Ten impenetrable particles of unequal masses

Point particles of masses 2, 1, 2, 4, 2, 2, 2, 1, 1 and 3 keep that order in a hard box of length 1. H = −Σ(1/mᵢ)∂ᵢ², and ψ vanishes at every contact, so this is a billiard in a 10-simplex. Bound its ground energy E, in units of π².

Bounds are rounded outwards (lower ones down, upper ones up). Percentages come from the printed bounds.

Equal masses m are free fermions with E = 385/m, and adding mass lowers E, so 385/4 ≤ E ≤ 385.

Let s₀, …, s₁₀ be the gaps. Their product φ is positive, and its local energy Hφ/φ, whose minimum is a lower bound (Barta), is 1/(s₀s₁) + 2/(s₁s₂) + 1/(s₂s₃) + 1/(2s₃s₄) + 1/(s₄s₅) + 1/(s₅s₆) + 1/(s₆s₇) + 2/(s₇s₈) + 2/(s₈s₉) + 2/(3s₉s₁₀). Apply AM–GM with the weights (7, 8, 6, 4, 6, 6, 5, 8, 8, 6)/64. The resulting monomial is least at s = (7, 15, 14, 10, 10, 12, 11, 13, 16, 14, 6)/128, so π²E ≥ 8×64³/(6⁶·7⁷·8²⁴·10²⁵·11¹¹·12³⁰·13¹³·14³⁵·15¹⁵·16²⁰·18⁶)^(1/64), or E ≥ 133.3.

Dropping the kinetic energy of every (k + 1)-th particle turns it into a wall that may stand anywhere. A block between walls costs e/length², and by Hölder the blocks together cost at least (Σ∛e)³. Unequal blocks are triangles and tetrahedra, certified by finite elements. Their e and all cube roots are rounded down.

k | frozen particles | blocks' masses and e | cost
1 | 1, 3, 5, 7, 9 | (1) 1; (4) 1/4; (2) 1/2; (1) 1; (3) 1/3 | (1 + 0.629 + 0.793 + 1 + 0.693)³ ≥ 69.68
1 | 2, 4, 6, 8, 10 | (2) 1/2; (2) 1/2; (2) 1/2; (2) 1/2; (1) 1 | (0.793 + 0.793 + 0.793 + 0.793 + 1)³ ≥ 72.61
2 | 1, 4, 7, 10 | (1, 2) 3.643; (2, 2) 5/2; (1, 1) 5 | (1.538 + 1.357 + 1.709)³ ≥ 97.59
2 | 2, 5, 8 | (2) 1/2; (2, 4) 1.821; (2, 2) 5/2; (1, 3) 3.111 | (0.793 + 1.221 + 1.357 + 1.459)³ ≥ 112.6
2 | 3, 6, 9 | (2, 1) 3.643; (4, 2) 1.821; (2, 1) 3.643; (3) 1/3 | (1.538 + 1.221 + 1.538 + 0.693)³ ≥ 124.2
3 | 1, 5, 9 | (1, 2, 4) 7.518; (2, 2, 1) 9.163; (3) 1/3 | (1.958 + 2.092 + 0.693)³ ≥ 106.6
3 | 2, 6, 10 | (2) 1/2; (2, 4, 2) 5.861; (2, 1, 1) 11.25 | (0.793 + 1.802 + 2.240)³ ≥ 113.0
3 | 3, 7 | (2, 1) 3.643; (4, 2, 2) 5.629; (1, 1, 3) 10.12 | (1.538 + 1.778 + 2.163)³ ≥ 164.4
3 | 4, 8 | (2, 1, 2) 8.892; (2, 2, 2) 7; (1, 3) 3.111 | (2.071 + 1.912 + 1.459)³ ≥ 161.1

Each particle moves in k of its k + 1 rows, so E ≥ 69.68 + 72.61 ≥ 142.2, E ≥ (97.59 + 112.6 + 124.2)/2 ≥ 167.1 and E ≥ (106.6 + 113.0 + 164.4 + 161.1)/3 ≥ 181.7. From above, try Πsᵃ, with a power a for each gap.

gap | adjacent Σ1/m | a | Σ(1/m)/(2a − 1) | mean s
s₀ | 1/2 | 5/4 | 1/3 | 3.5/43.5 = 0.080
s₁ | 1/2 + 1 = 3/2 | 7/4 | 3/5 | 4.5/43.5 = 0.103
s₂ | 1 + 1/2 = 3/2 | 7/4 | 3/5 | 4.5/43.5 = 0.103
s₃ | 1/2 + 1/4 = 3/4 | 5/4 | 1/2 | 3.5/43.5 = 0.080
s₄ | 1/4 + 1/2 = 3/4 | 5/4 | 1/2 | 3.5/43.5 = 0.080
s₅ | 1/2 + 1/2 = 1 | 3/2 | 1/2 | 4/43.5 = 0.092
s₆ | 1/2 + 1/2 = 1 | 3/2 | 1/2 | 4/43.5 = 0.092
s₇ | 1/2 + 1 = 3/2 | 7/4 | 3/5 | 4.5/43.5 = 0.103
s₈ | 1 + 1 = 2 | 7/4 | 4/5 | 4.5/43.5 = 0.103
s₉ | 1 + 1/3 = 4/3 | 3/2 | 2/3 | 4/43.5 = 0.092
s₁₀ | 1/3 | 1 | 1/3 | 3/43.5 = 0.069

With Σ(2a + 1) = 43.5 and the fourth column's sum, Dirichlet's integral gives π²E ≤ 42.5×41.5×(89/15)/4. A polynomial factor improves on it:

degree | terms | E ≤ | excess over 181.7 | time
0 | 1 | 265.1 | 46% | 9 ms
1 | 11 | 262.0 | 44% | 9 ms
2 | 66 | 243.4 | 34% | 20 ms
3 | 286 | 238.1 | 31% | 0.2 s

So 181.7 ≤ E ≤ 238.1, where the lower bound is that of k = 3. The last trial state has the mean gaps (0.071, 0.102, 0.103, 0.081, 0.081, 0.090, 0.091, 0.105, 0.113, 0.099, 0.064).